Band minimum with Rashba spin–orbit coupling and a Zeeman term, in a hexagonal lattice with plane group p3m1

A spin-½ particle in the infinite plane has H = p² + 0.3 p₁σy − 0.3 p₂σx + 0.05 σz + V, where p₁ and p₂ are the components of −i∇ along ∇x and across it (on the side of ∇y), and

V = 0.5 C₁ + 0.3 C₂ + 0.3 C₃
C₁ = sin x − sin y − sin(x − y)
C₂ = cos(2x − y) + cos(x − 2y) + cos(x + y)
C₃ = sin 2x − sin 2y − sin(2x − 2y)

The coordinates are the phases bᵢ·r of the cell's reciprocal basis, so ∇² = ∂x² + ∂x∂y + ∂y², with energies in units of ħ²b₁²/2m. Reciprocal vectors G = (h, j) have integer entries, and |G|² = h² + hj + j². Bound its least energy E₁ over all Bloch vectors.

Bounds are rounded outwards (lower ones down, upper ones up), and squared distances are rounded up. Percentages come from the printed numbers.

Term by term V ≥ −(0.5×3 + 0.3×3 + 0.3×3) = −3.3, and subdividing the cell proves V ≥ v = −1.56. First bound E₀, the least energy of p² + V, whose eigenfunction is positive and so fully symmetric.

function | t = p² | mean square
f₁ = 1 | 0 | 1
f₂ = cos x + cos y + cos(x − y) | 1 | 3/2
f₃ = sin x − sin y − sin(x − y) | 1 | 3/2
f₄ = cos(2x − y) + cos(x − 2y) + cos(x + y) | 3 | 3/2
f₅ = cos 2x + cos 2y + cos(2x − 2y) | 4 | 3/2
f₆ = sin 2x − sin 2y − sin(2x − 2y) | 4 | 3/2
f₇ = cos(3x − 2y) + cos(3x − y) + cos(2x − 3y) + cos(2x + y) + cos(x − 3y) + cos(x + 2y) | 7 | 3
f₈ = sin(3x − 2y) − sin(3x − y) + sin(2x − 3y) − sin(2x + y) − sin(x − 3y) + sin(x + 2y) | 7 | 3
f₉ = cos 3x + cos 3y + cos(3x − 3y) | 9 | 3/2

C₁f₁ = f₃
C₂f₁ = f₄
C₃f₁ = f₆
Vf₁ = 0.5 f₃ + 0.3 f₄ + 0.3 f₆
C₁f₃ = (3/2) f₁ − f₂ + f₄ − (1/2) f₅
C₂f₃ = f₃ − f₆ − (1/2) f₈
C₃f₃ = (1/2) f₂ − f₄ + (1/2) f₇ − (1/2) f₉
Vf₃ = 0.75 f₁ − 0.35 f₂ + 0.3 f₃ + 0.2 f₄ − 0.25 f₅ − 0.3 f₆ + 0.15 f₇ − 0.15 f₈ − 0.15 f₉

Orthogonal to f₁ and f₃, p² + V ≥ t + v ≥ 1 − 1.56 = −0.56. So E = −0.663 is a lower bound if the Schur complement of p² + V − E on f₁ and f₃ is nonnegative. Each other function lowers that by at most the product of its couplings over t + v − E, which leaves [[a, b], [b, c]], with
a = 0.663 − 0.135/2.103 − 0.135/3.103 ≥ 0.5552
c = 2.9445 − 0.18375/0.103 − 0.06/2.103 − 0.22875/3.103 − 0.135/6.103 − 0.03375/8.103 ≥ 1.0319
|b| = |0.75 − 0.09/2.103 + 0.135/3.103| ≤ 0.7508
As a > 0 and ac ≥ b², E₀ ≥ −0.663. From above, f₁ + u f₃ has energy (1.5 u + 1.95 u²)/(1 + 1.5 u²), and u = −0.32 gives E₀ ≤ −0.242. More functions give −0.33203 ≤ E₀ ≤ −0.33202.

Without V the least energy is min [p² − √(0.09 p² + 0.0025)] = −0.05, so E₁ ≥ −1.6100. Multiplying the minimizing spinor plane wave by that eigenfunction gives E₁ ≤ E₀ − 0.05 ≤ −0.3820. Completing squares, H = (p₁ + 0.15σy)² + (p₂ − 0.15σx)² − 0.045 + 0.05σz + V. A gauge field, even a matrix one, can't bring the kinetic energy below that of the spinor's modulus, so this diamagnetic inequality gives E₁ ≥ E₀ − 0.045 − 0.05 ≥ −0.4271. Or give a share s of p² to the spin terms and the rest to V, and add the two parts' least energies. These rows include the best of s = 0.1, 0.2, …, 0.9:

s | spin part ≥ | lattice part ≥ | E₁ ≥
0.1 | −0.2278 | −0.3562 | −0.5840
0.3 | −0.0834 | −0.4164 | −0.4998
0.5 | −0.0589 | −0.5020 | −0.5609

V's symmetries, with the spin turned to match and time reversed for each reflection, leave 1/6 of the zone, a triangle with corners Γ = (0, 0), K′ = (2/3, −1/3) and K = (1/3, 1/3). Keep 146 spinor waves, and use H ≥ p² − 0.3 |p| − 1.61 on the rest, with |p| ≥ |G| − max |k|, in a Schur complement at energy 0.4, to get a lower matrix. Cut the domain into cells, and let μ be the lower matrix's least eigenvalue at k, which is at most the lowest band there. For any point c, μ − |k − c|² is concave in k, so its least value at the corners bounds the whole cell. With rounded entries, eight triangles give E₁ ≥ −0.4021:

corners | μ there | c | squared distance to c | least difference
Γ, (1/6, −1/12), (1/12, 1/12) | −0.3973, −0.3926, −0.3923 | (0.06, 0) | 0.0036, 0.0095, 0.0095 | −0.4021
(1/12, 1/12), (1/6, −1/12), (1/6, 1/6) | −0.3923, −0.3926, −0.3736 | (0.17, 0) | 0.0073, 0.0073, 0.0273 | −0.4009
(1/6, −1/12), (1/3, −1/6), (1/6, 1/6) | −0.3926, −0.3753, −0.3736 | (0.18, 0) | 0.0083, 0.0258, 0.0258 | −0.4011
(1/6, 1/6), (1/3, −1/6), (1/3, 1/12) | −0.3736, −0.3753, −0.3553 | (0.25, 0) | 0.0209, 0.0209, 0.0209 | −0.3962
(1/6, 1/6), (1/3, 1/12), K | −0.3736, −0.3553, −0.3254 | (0.2, 0.2) | 0.0034, 0.0159, 0.0534 | −0.3788
(1/3, −1/6), (1/2, 0), (1/3, 1/12) | −0.3753, −0.3420, −0.3553 | (0.36, −0.1) | 0.0070, 0.0436, 0.0295 | −0.3856
(1/3, −1/6), K′, (1/2, 0) | −0.3753, −0.3389, −0.3420 | (0.43, −0.16) | 0.0101, 0.0451, 0.0417 | −0.3854
(1/3, 1/12), (1/2, 0), K | −0.3553, −0.3420, −0.3254 | (0.36, 0.13) | 0.0042, 0.0183, 0.0367 | −0.3621

Ritz's value at Γ gives E₁ ≤ −0.397231. The slack is the distance to the best upper bound, as a share of E₀ − E₁ ≈ 0.0652. Now bisect the worst cell repeatedly, each half keeping its parent's bound if that is better. Here the corner values and distances aren't rounded.

method | E₁ ≥ | slack | time
diamagnetic | −0.4271 | 46% | –
sharing, s = 0.3 | −0.4998 | 157% | –
one triangle | −0.4693 | 111% | 23 ms
eight triangles | −0.4014 | 6.4% | 0.2 s
30 triangles | −0.397286 | 0.084% | 0.9 s
120 triangles | −0.397234 | 0.0046% | 4.4 s

So −0.397234 ≤ E₁ ≤ −0.397231. The spin terms gain between 1.30 and 1.31 times what they do without V. At other couplings:

spin–orbit terms times | E₀ − E₁ | without V | a near-best k
0.5 | [0.0536, 0.0537] | 0.0500 | (0, 0)
1 | [0.0652, 0.0653] | 0.0500 | (0, 0)
1.5 | [0.0895, 0.0896] | 0.0630 | (0.22, −0.11)